Bounds on the charge gap of a C₁₀H₁₀ non-Kekulé diradical with one pentagon in the Pariser–Parr–Pople model

The molecule is C₁₀H₁₀, with the SMILES [CH2]C(=C)C([CH2])=C1C=CC=C1. Its 10 carbons, numbered in that order, have one π orbital each, and the 10 bonds are 1–2–3, 4–5, 6–7–8–9–10, 2–4, 4–6 and 6–10. The Hamiltonian is H = −t Σ hᵢⱼ + U Σ nᵢ↑nᵢ↓ + Σ Vᵢⱼ(nᵢ − 1)(nⱼ − 1), where hᵢⱼ = Σσ (c†ᵢσ cⱼσ + h.c.) hops along a bond. Here t = 2.4 eV and U = 11.26 eV. The geometry is idealized as flat, with bonds of 1.4 Å, regular rings, radial bonds from the rings and 120° angles in the chains; 1–2–4–5 and 2–4–6–7 are trans. The last sum has each pair of atoms once. At r Å apart, Vᵢⱼ is Ohno's form U/√(1 + (Ur/14.4)²) rounded to 0.01 eV, which at the shortest distances gives 7.59 eV at 1.40 Å, 5.54 eV at 2.265 Å and 5.25 eV at 2.425 Å.

E(N) is the lowest energy of this finite lattice model with N π electrons and any spin. We bound Δ = E(11) + E(9) − 2E(10), the model's ionization energy less its electron affinity.

Bounds are rounded outwards (lower ones down, upper ones up). Differences and percentages come from the printed numbers.

The Hückel levels are −5.4363, −4.2360, −2.4000, −1.4833, −0.9775, 0, 1.7829, 3.6534, 3.8833 and 5.2135 eV, so 10 free electrons close a shell below a gap of 0.9775 eV. Atom by atom, the frontier orbitals are (0.13, 0.05, 0.13, −0.24, −0.60, 0.44, 0.21, −0.36, −0.36, 0.21) at −0.9775 eV and (0.71, 0, −0.71, 0, 0, 0, 0, 0, 0, 0) at 0 eV. The interaction alone is least for occupations such as 1111111110, 1111111111 and 2111111111, with 9, 10 and 11 electrons.

energy | N = 9 | N = 10 | N = 11 | second difference
free electrons | −28.0887 | −29.0662 | −29.0662 | 0.9775
least interaction energy | 0 | 0 | 11.26 | 11.26
best determinant found (upper bounds) | −20.351 | −18.772 | −10.797 | 6.396
Lanczos vector (upper bounds) | −21.325 | −19.915 | −11.935 | 6.570

The Lanczos vectors have spins 1/2, 0 and 1/2. To prove Δ > 0, lower bounds on E(9) and E(11) must add up to more than 2×(−19.915) = −39.830 eV. For each N we minimize ⟨H⟩ over moments for which ⟨A†B⟩ is a positive semidefinite matrix and ⟨A†(Σnᵢ − N)⟩ = 0, and verify the dual solution in interval arithmetic. For N = 9 and 11 every multiplet has a member with total Sᶻ = ½, so that is fixed too. Rung 0 draws A and B from 1, cᵢσ, nᵢ, nᵢ↑nᵢ↓, cᵢ↑cᵢ↓ and the spins Sᵢ, and each later rung adds a family, all together with adjoints, spin-rotated images and i ↔ j.

rung | added | most moments | seconds | E(9) ≥ | E(10) ≥ | E(11) ≥ | Δ ≥ | Δ ≤
0 | – | 615 | 1.1 | −28.707 | −27.813 | −19.164 | −8.041 | 22.366
1 | nᵢ↓cᵢ↑ on the 10 atoms | 885 | 1.3 | −26.219 | −24.109 | −15.839 | −2.228 | 14.958
2 | c†ᵢσ cⱼσ′ and cᵢσ cⱼσ′ on the 10 bonds | 2365 | 20 | −24.059 | −21.905 | −13.445 | 2.326 | 10.550
3 | Sᶻᵢcⱼ↑ + S⁻ᵢcⱼ↓ on the 10 bonds | 3261 | 44 | −23.441 | −21.236 | −13.069 | 3.320 | 9.212

Rung 2 is the first to prove Δ > 0. By the last, 10 electrons are favoured over both 9 and 11 for every chemical potential between −19.915 + 23.441 = 3.526 and −13.069 + 19.915 = 6.846 eV. From rung 2 on, the interaction provably widens the free gap of 0.9775 eV. The last brackets on the three energies are 2.116, 1.321 and 1.134 eV wide, which makes that on Δ 5.892 eV wide, or 90% of the trial states' |Δ|.

Rung 2 gives these bounds when it is told less about the sector.

rung 2 with | E(9) ≥ | E(10) ≥ | E(11) ≥ | Δ ≥ | Δ ≤
no condition on Sᶻ | −24.221 | −21.905 | −13.682 | 1.927 | 10.550
only ⟨Σnᵢ⟩ = N | −24.222 | −21.905 | −13.683 | 1.925 | 10.550

These are some of the last rung's uncertified moments, with the trial states' in brackets.

moment | N = 9 | N = 10 | N = 11
⟨n₁⟩ | 0.807 (0.532) | 0.969 (0.985) | 1.092 (1.006)
⟨n₂⟩ | 0.982 (0.992) | 0.989 (1.006) | 1.000 (0.961)
⟨n₃⟩ | 0.789 (0.593) | 0.980 (0.998) | 1.139 (1.065)
⟨n₄⟩ | 0.985 (1.059) | 0.981 (0.982) | 0.983 (0.956)
⟨n₅⟩ | 0.813 (0.857) | 0.986 (0.964) | 1.179 (1.181)
⟨n₆⟩ | 0.959 (0.909) | 1.019 (0.911) | 1.082 (1.168)
⟨n₇⟩ | 0.928 (1.068) | 1.024 (1.098) | 1.125 (1.147)
Σ⟨nᵢ↑nᵢ↓⟩ | 1.267 (1.523) | 1.650 (1.684) | 2.345 (2.409)

For the plain Hubbard model on the same graph, in units of t, rung 2 gives:

model | E(9) | E(10) | E(11) | Δ ≥ | trial Δ | Δ ≤
Hubbard, U = 1t | [−10.020, −9.775] | [−9.918, −9.617] | [−9.481, −9.368] | −0.267 | 0.091 | 0.693
Hubbard, U = 2t | [−8.978, −8.225] | [−8.452, −7.776] | [−7.300, −6.961] | −0.726 | 0.366 | 1.718
Hubbard, U = 4t | [−7.574, −6.409] | [−6.380, −5.337] | [−3.734, −2.983] | −0.634 | 1.282 | 3.368